Ground-state bootstrap of two coupled Kerr oscillators and one linear mode with two-photon driving

Bosonic modes a, b and c have, with no cut-off on the number of quanta,
  H = a†²a² + 2b†²b² + 2b†b − 3(b†² + b²) + 4c†c + 0.5(a†b† + ab) + 0.25(a†²c + c†a²).
Bound its lowest eigenvalue E₀ on both sides.

Bounds, including derived ones, are rounded outwards (lower ones down, upper ones up). Widths and growth factors come from the printed numbers, and keep two significant digits.

Means are taken in a ground state, averaged over (a, b) → (−a, −b) and complex conjugation, so they are real. The equations of motion are
  [a, H] = 2a†a² + 0.5a†c + 0.5b†
  [b, H] = 4b†b² + 0.5a† − 6b† + 2b
  [c, H] = 0.25a² + 4c
Stationarity, ⟨[O, H]⟩ = 0, gives
  O = c: 0.25⟨a²⟩ + 4⟨c⟩ = 0
  O = a²: 4⟨a†a³⟩ + ⟨a†ac⟩ + 2⟨a²⟩ + ⟨b†a⟩ + 0.5⟨c⟩ = 0
  O = a†b: −2⟨a†b†a²⟩ + 4⟨b†²ab⟩ − 0.5⟨c†ab⟩ + 0.5⟨a²⟩ − 6⟨ab⟩ + 2⟨b†a⟩ − 0.5⟨b²⟩ = 0
  O = ab: 2⟨a†a²b⟩ + 4⟨b†ab²⟩ + 0.5⟨b†c†a⟩ + 0.5⟨a†a⟩ + 2⟨ab⟩ − 6⟨b†a⟩ + 0.5⟨b†b⟩ + 0.5 = 0
  O = b²: 8⟨b†b³⟩ + ⟨b†a⟩ + 8⟨b²⟩ − 12⟨b†b⟩ − 6 = 0
No operator lowers the ground energy, so ⟨O†[H, O]⟩ ≥ 0:
  O = a: −2⟨a†²a²⟩ − 0.5⟨c†a²⟩ − 0.5⟨ab⟩ ≥ 0
  O = a†: 2⟨a†²a²⟩ + 0.5⟨c†a²⟩ + 4⟨a†a⟩ + 0.5⟨ab⟩ ≥ 0
  O = b: −4⟨b†²b²⟩ − 0.5⟨ab⟩ + 6⟨b²⟩ − 2⟨b†b⟩ ≥ 0
  O = b†: 4⟨b†²b²⟩ + 0.5⟨ab⟩ − 6⟨b²⟩ + 10⟨b†b⟩ + 2 ≥ 0
  O = a†a: −⟨c†a²⟩ − 0.5⟨ab⟩ ≥ 0
  O = a†b: 2⟨a†²b†a²b⟩ − 4⟨a†b†²ab²⟩ + 0.5⟨b†c†a²b⟩ − 0.5⟨a†a²b⟩ + 6⟨a†ab²⟩ + 2⟨a†b†ab⟩ + 0.5⟨b†ab²⟩ − 4⟨b†²b²⟩ − ⟨ab⟩ + 6⟨b²⟩ − 2⟨b†b⟩ ≥ 0

For a short certificate, H equals −3.45 + Σ v†Gv, where the positive pivots of G's Gaussian elimination show that it is a sum of squares:
  v = (b², a², c, a†a, 1), G = [2, 0, 0, 0, −2.292; 0, 0.744, 0.25, 0, −0.0882; 0, 0.25, 4, 0, 0; 0, 0, 0, 0.256, −0.25715; −2.292, −0.0882, 0, −0.25715, 2.937], pivots ≈ 2.0, 0.74, 3.9, 0.26, 0.041
    v†Gv = a†²a² + 2b†²b² + 0.25(a†²c + c†a²) − 0.0882(a†² + a²) − 0.2583a†a − 2.292(b†² + b²) + 4c†c + 2.937
  v = (b, a, b†, a†), G = [1.7, 0.248, −0.708, 0.599; 0.248, 0.0453, −0.099, 0.0882; −0.708, −0.099, 0.3, −0.248; 0.599, 0.0882, −0.248, 0.213], pivots ≈ 1.7, 0.0091, 0.0031, 0.0015
    v†Gv = 0.0882(a†² + a²) + 0.2583a†a + 0.5(a†b† + ab) − 0.708(b†² + b²) + 2b†b + 0.513
So E₀ ≥ −3.45.

By themselves, squares O†O with O above weight 2 add nothing, since their leading terms can't cancel. They count in the rows that impose both ⟨O†O⟩ ≥ 0 and ⟨O†[H, O]⟩ ≥ 0. The weights are 1 for a and b and 2 for c. The table has the least and greatest ⟨H⟩ that the constraints allow, for all O up to a weight, from exactly checked semidefinite duals. The width between them is relative to 0.406, the best upper bound's gain over the best coherent state, whose energy is about −2.487.

constraints | free moments | lower | upper | width | seconds
squares only | 38 | −3.234 | none | — | 0.05
both, weight 2 | 51 | −3.234 | −1.941 | 3.2 | 0.1
both, weight 3 | 178 | −2.8960 | −2.810 | 0.21 | 3

A trial state with 18 oscillator states a mode gives E₀ ≤ −2.8933. With constraints left out at weight 3, each bound's distance from the opposite end of the best interval, [−2.8960, −2.8933], grows by the factor in brackets:

restriction | lower | upper
O above weight 2 only annihilates | −3.217 (×120) | −2.332 (×6.6)
O above weight 2 has at most one creation operator | −2.930 (×14) | −2.706 (×2.2)
no O above weight 2 mixes modes | −3.003 (×41) | −2.486 (×4.8)
⟨O†[H, O]⟩ ≥ 0 only to weight 2, stationarity kept | −2.938 (×17) | −2.370 (×6.1)
⟨O†O⟩ only to weight 2 | −3.018 (×46) | −2.576 (×3.7)

With ⟨H⟩ at most the trial state's energy, the constraints bound other means, beside uncertified values.

mean of | certified at weight 3 | an optimum with squares only
a†a | [0.84, 0.99] | 0.64
b†b | [0.798, 0.827] | 0.81
c†c | [0.000263, 0.000308] | 0.00020
a†²a² | [0.104, 0.124] | 0.054
a†² + a² | [0.308, 0.344] | 0.28
a†b + b†a | [−1.177, −1.107] | −0.96
a†b† + ab | [−1.270, −1.209] | −1.39
a†b†ab | [0.714, 0.800] | 0.76

The best coherent state, rounded to a = −0.6, b = 1 and c = 0, gives E₀ ≤ −2.470. On the Fock states |0, 1, 0⟩, |1, 0, 0⟩, |1, 2, 0⟩, |1, 4, 0⟩, |2, 1, 0⟩,
  H = [2, 0, 0.5√2, 0, 0; 0, 0, −3√2, 0, 0.5√2; 0.5√2, −3√2, 8, −6√3, 0; 0, 0, −6√3, 32, 0; 0, 0.5√2, 0, 0, 4],
and the vector (−0.09, 1, 0.58, 0.17, −0.11) gives E₀ ≤ −2.54. The ratio ⟨a†²a²⟩/⟨a†a⟩² is in [0.106, 0.176], so the number distribution is narrower than Poisson's.